Anticommuting sets for a compass model in a field on an infinite chain with third-neighbour bonds

Each site has a spin ½ with Pauli matrices X, Y, Z, and a string is a product of these. H is the sum of h over all shifts of the site numbers. Enclose the ground-state energy per site, e₀, for
  (a) h = −3Z₁Z₂ − 3X₁X₄ − X₁
  (b) h = −3X₁X₂ − Z₁Z₄ − 2X₁ − Z₁
  (c) h = X₁X₂ − 3Z₁Z₄ − 2X₁ − Z₁

Bounds are rounded outwards (lower ones down, upper ones up). Percentages come from the rounded numbers as printed.

(a) Giving each term its own lowest eigenvalue, e₀ ≥ −7. After averaging the state over shifts, a string and its shifts have the same mean. These terms anticommute:
  Z₁Z₂ with X₁X₄, X₁, X₂X₅, X₂
  X₁X₄ with Z₃Z₄, Z₄Z₅
A sum Σ aP of mutually anticommuting strings squares to Σ a², so it is at least −√(Σ a²). Splitting the terms into such groups,
  −3Z₁Z₂ − 3X₁X₄ ≥ −√(9 + 9) = −3√2
  −X₁ ≥ −1
and e₀ ≥ −1 − 3√2 ≥ −5.2427.

Putting a = ⟨P⟩ gives Σ⟨P⟩² ≤ 1 on any such set. These inequalities can be added with weights, even where the sets overlap. The weighted sets
  1 × {Z₁Z₂, X₁}
  3 × {Z₁Z₂, X₁X₄}
add up to 4⟨Z₁Z₂⟩² + 3⟨X₁X₄⟩² + ⟨X₁⟩² ≤ 4. By Cauchy–Schwarz, with each squared coupling divided by its coefficient in that sum,
  ⟨h⟩² ≤ 4·(9/4 + 9/3 + 1) = 25,
so e₀ ≥ −5.

For an upper bound, start from the state with X₁ = X₂ = 1, repeated every two sites. With c = cos θ and s = sin θ, U = exp(iθG/2) has U†PU = cP + i·sPG if P anticommutes with G. Apply U, with all its repeats, in turn for
  G = Y₂Z₃, c₁ = 40/41, s₁ = 9/41
  G = Y₁Z₂, c₂ = 40/41, s₂ = 9/41
Only products of the fixed strings have nonzero means in the starting state, so ⟨Z₁Z₂⟩ = c₁s₂ = 360/1681, ⟨X₁X₄⟩ = ⟨X₂X₅⟩ = c₁²c₂² = 2560000/2825761, ⟨X₁⟩ = ⟨X₂⟩ = c₁c₂ = 1600/1681, ⟨Z₂Z₃⟩ = s₁c₂ = 360/1681. The terms of h and of its shift by 1 give e₀ ≤ [−3·(360/1681) − 3·(2560000/2825761) − 1600/1681 − 3·(360/1681) − 3·(2560000/2825761) − 1600/1681]/2 ≤ −4.3121.

Hence −5 ≤ e₀ ≤ −4.3121, a gap of 16% of the trial energy's depth below the spectrum's mean (at 0). A ring of 12 sites gives −4.338 (uncertified).

(b) Term by term, e₀ ≥ −7. These terms anticommute:
  X₁X₂ with Z₁Z₄, Z₁, Z₂Z₅, Z₂
  Z₁Z₄ with X₁, X₃X₄, X₄X₅, X₄
  X₁ with Z₁
Grouping the terms,
  −2X₁ − Z₁ ≥ −√(4 + 1) = −√5
  −3X₁X₂ − Z₁Z₄ ≥ −√(9 + 1) = −√10
and e₀ ≥ −√5 − √10 ≥ −5.3984.

The weighted sets
  4 × {X₁, Z₁}
  1 × {X₁X₂, Z₁}
  5 × {X₁X₂, Z₁Z₄}
add up to 6⟨X₁X₂⟩² + 5⟨Z₁Z₄⟩² + 4⟨X₁⟩² + 5⟨Z₁⟩² ≤ 10. By Cauchy–Schwarz,
  ⟨h⟩² ≤ 10·(9/6 + 1/5 + 4/4 + 1/5) = 29,
so e₀ ≥ −√29 ≥ −5.3852.

For an upper bound, take these blocks side by side (unnormalized, with Z = 1 on ↑), repeated every two sites:
  6|↑⟩ + 5|↓⟩ on site 1, with ⟨X₁⟩ = 60/61, ⟨Z₁⟩ = 11/61
  6|↑⟩ + 5|↓⟩ on site 2, with ⟨X₂⟩ = 60/61, ⟨Z₂⟩ = 11/61
A term's mean is the product of its parts' means in the blocks. The terms of h and of its shift by 1 give e₀ ≤ [−3·(60/61)·(60/61) − (11/61)·(11/61) − 2·(60/61) − 11/61 − 3·(60/61)·(60/61) − (11/61)·(11/61) − 2·(60/61) − 11/61]/2 ≤ −5.0825.

Hence −5.3852 ≤ e₀ ≤ −5.0825, a gap of 6.0% of the trial energy's depth below the spectrum's mean (at 0). A ring of 12 sites gives −5.113.

(c) Term by term, e₀ ≥ −7. Grouping the terms,
  −2X₁ − 3Z₁Z₄ ≥ −√(4 + 9) = −√13
  −Z₁ + X₁X₂ ≥ −√(1 + 1) = −√2
and e₀ ≥ −√2 − √13 ≥ −5.0198.

The weighted sets
  3 × {X₁, Z₁}
  4 × {X₁X₂, Z₁Z₄}
  5 × {Z₁Z₄, X₁}
add up to 4⟨X₁X₂⟩² + 9⟨Z₁Z₄⟩² + 8⟨X₁⟩² + 3⟨Z₁⟩² ≤ 12. By Cauchy–Schwarz,
  ⟨h⟩² ≤ 12·(1/4 + 9/9 + 4/8 + 1/3) = 25,
so e₀ ≥ −5.

For an upper bound, take the state, repeated every two sites:
  7|↑↑⟩ + |↑↓⟩ + |↓↑⟩ on sites 2 and 5, with ⟨X₂⟩ = ⟨X₅⟩ = 14/51, ⟨Z₂⟩ = ⟨Z₅⟩ = 49/51, ⟨Z₂Z₅⟩ = 47/51
The terms of h and of its shift by 1 give e₀ ≤ [(14/51)·(14/51) − 3·(49/51)·(49/51) − 2·(14/51) − 49/51 + (14/51)·(14/51) − 3·(47/51) − 2·(14/51) − 49/51]/2 ≤ −4.2014.

Hence −5 ≤ e₀ ≤ −4.2014, a gap of 19% of the trial energy's depth below the spectrum's mean (at 0). A ring of 12 sites gives −4.255.